The spinless Salpeter equation for a particle of mass 1 in the cut-off Coulomb potential

In the continuum in three dimensions (ħ = c = 1), H = √(p² + 1) + V(r), with V = −1.2/(r + 0.2). Bound the lowest level E for ℓ = 0, 1 and 3. Gaps are relative to the binding energy below 1.

Bounds are rounded outwards (lower ones down, upper ones up). Gaps and other percentages come from the printed numbers.

Two local substitutes for the root give lower bounds. One is Herbst's inequality, which in the sector ℓ is |p| ≥ C/r with C = 2Γ(ℓ/2 + 1)²/Γ(ℓ/2 + ½)². It's applied after √(p² + 1) ≥ s|p| + √(1 − s²) for any s in [0, 1]. The other uses that the square root is operator monotone: for any φ(r), 1 + p² ≥ M = 1 + φ′ + (2ℓ + 2)φ/r − φ², so H ≥ V + √M if M ≥ 0. From above, the root lies below each tangent (1 + p² + μ²)/(2μ), which gives a Schrödinger operator, and Ritz's method can take it exactly in momentum space. All bounds are proved in interval arithmetic. Brackets show the gap to the best bound on the other side.

For ℓ = 0, where the binding energy is about 0.591 (uncertified):
- With C = 2/π and s = 0.85, V + 0.85C/r ≥ −0.6474, with its minimum at r ≈ 0.41, and the mass adds about 0.5268, so E ≥ −0.121 (90%).
- φ = 7/(5 + r) gives M = 1 + 14/(r(5 + r)) − 56/(5 + r)² and E ≥ 0.333 (13%), tightest at r ≈ 0.92.
- φ = 3.4/(5 + r) + 0.602r/√(0.04 + r²) gives M = 1 + 1.806/√(0.04 + r²) + 6.8/(r(5 + r)) − 0.362404r²/(0.04 + r²) − 4.0936r/((5 + r)√(0.04 + r²)) − 14.96/(5 + r)² − 0.602r²/(0.04 + r²)^(3/2) and E ≥ 0.371 (6.4%), tightest at r ≈ 0.38 and 1.9.
- The best φ solves a Klein–Gordon problem: a validated node count shows 1 + p² ≥ max(0.382 − V, 0)², so E ≥ 0.382 (4.6%).
- The nonrelativistic tangent μ = 1 adds 1 to the level of p²/2 + V, at most −0.4528, so E ≤ 0.548 (28%).
- The tangent μ = 1.46 adds about 1.0725 to the level of p²/2.92 + V, at most −0.5859, so E ≤ 0.487 (18%).
- The radial function e^(−1.3r) has ⟨V⟩ ≈ −1.1293 and ⟨p²⟩ = 1.69, so Jensen's inequality would put its kinetic term below 1.6402. Its momentum density, ∝ p²/(p² + 1.69)⁴, gives about 1.5430, so E ≤ 0.414 (5.4%).
- Polynomials of 4, 6 and 8 terms times e^(−2r) give E ≤ 0.40960, 0.40906 and 0.40904 (1.7 s).
So 0.382 ≤ E ≤ 0.40904, a gap of 4.6%. The last Ritz step gained under 0.1% of that.

For ℓ = 1, where the binding energy is about 0.180 (uncertified):
- With C = π/2 and s = 0.63, V + 0.63C/r ≥ −0.0507, with its minimum at r ≈ 2.0, and the mass adds about 0.7766, so E ≥ 0.725 (53%).
- φ = 8/(10 + r) gives M = 1 + 32/(r(10 + r)) − 72/(10 + r)² and E ≥ 0.805 (8.4%), tightest at r ≈ 2.7.
- φ = 23.5/(10 + r) − 1.558e^(−0.1r) gives M = 1 − 6.232e^(−0.1r)/r + 0.1558e^(−0.1r) − 2.427364e^(−0.2r) + 94/(r(10 + r)) + 73.226e^(−0.1r)/(10 + r) − 575.75/(10 + r)² and E ≥ 0.8167 (1.9%), tightest at r ≈ 3.3.
- The best φ gives E ≥ 0.8186 (0.84%).
- The nonrelativistic tangent μ = 1 adds 1 to the level of p²/2 + V, at most −0.15726, so E ≤ 0.8428 (13%).
- The tangent μ = 1.17 adds about 1.01235 to the level of p²/2.34 + V, at most −0.18046, so E ≤ 0.8319 (7.4%).
- The radial function r e^(−0.68r) has ⟨V⟩ ≈ −0.37515 and ⟨p²⟩ = 0.4624, so Jensen's inequality would put its kinetic term below 1.20930. Its momentum density, ∝ p⁴/(p² + 0.4624)⁶, gives about 1.19636, so E ≤ 0.8213 (1.5%).
- Polynomials of 4, 6 and 8 terms times r e^(−r) give E ≤ 0.820338, 0.820127 and 0.820120 (1.4 s).
So 0.8186 ≤ E ≤ 0.820120, a gap of 0.84%. The last Ritz step gained 0.46% of that.

For ℓ = 3, where the binding energy is about 0.0450 (uncertified):
- With C = 9π/8 and s = 0.33, V + 0.33C/r ≥ −0.0012, with its minimum at r ≈ 14, and the mass adds about 0.94398, so E ≥ 0.9427 (27%).
- φ = 20/(50 + r) gives M = 1 + 160/(r(50 + r)) − 420/(50 + r)² and E ≥ 0.9528 (4.9%), tightest at r ≈ 14.
- φ = 21.3/(50 + r) − 0.0343r e^(−0.2r) gives M = 1 − 0.3087e^(−0.2r) + 0.00686r e^(−0.2r) − 0.00117649r²e^(−0.4r) + 170.4/(r(50 + r)) + 1.46118r e^(−0.2r)/(50 + r) − 474.99/(50 + r)² and E ≥ 0.95458 (0.97%), tightest at r ≈ 6.5 and 16.
- The best φ gives E ≥ 0.9550064 (0.022%).
- The nonrelativistic tangent μ = 1 adds 1 to the level of p²/2 + V, at most −0.04353711, so E ≤ 0.9564629 (3.2%).
- The tangent μ = 1.045 adds about 1.00096890 to the level of p²/2.09 + V, at most −0.04543115, so E ≤ 0.9555378 (1.2%).
- The radial function r³ e^(−0.31r) has ⟨V⟩ ≈ −0.09138580 and ⟨p²⟩ = 0.0961, so Jensen's inequality would put its kinetic term below 1.04694795. Its momentum density, ∝ p⁸/(p² + 0.0961)¹⁰, gives about 1.04641870, so E ≤ 0.9550329 (0.059%).
- Polynomials of 4, 6 and 8 terms times r³ e^(−0.3r) give E ≤ 0.95501839, 0.95501663 and 0.95501632 (1.6 s).
So 0.9550064 ≤ E ≤ 0.95501632, a gap of 0.022%. The last Ritz step gained 3.1% of that.

The step from ℓ = 0 to ℓ = 1 is therefore between 0.409 and 0.439.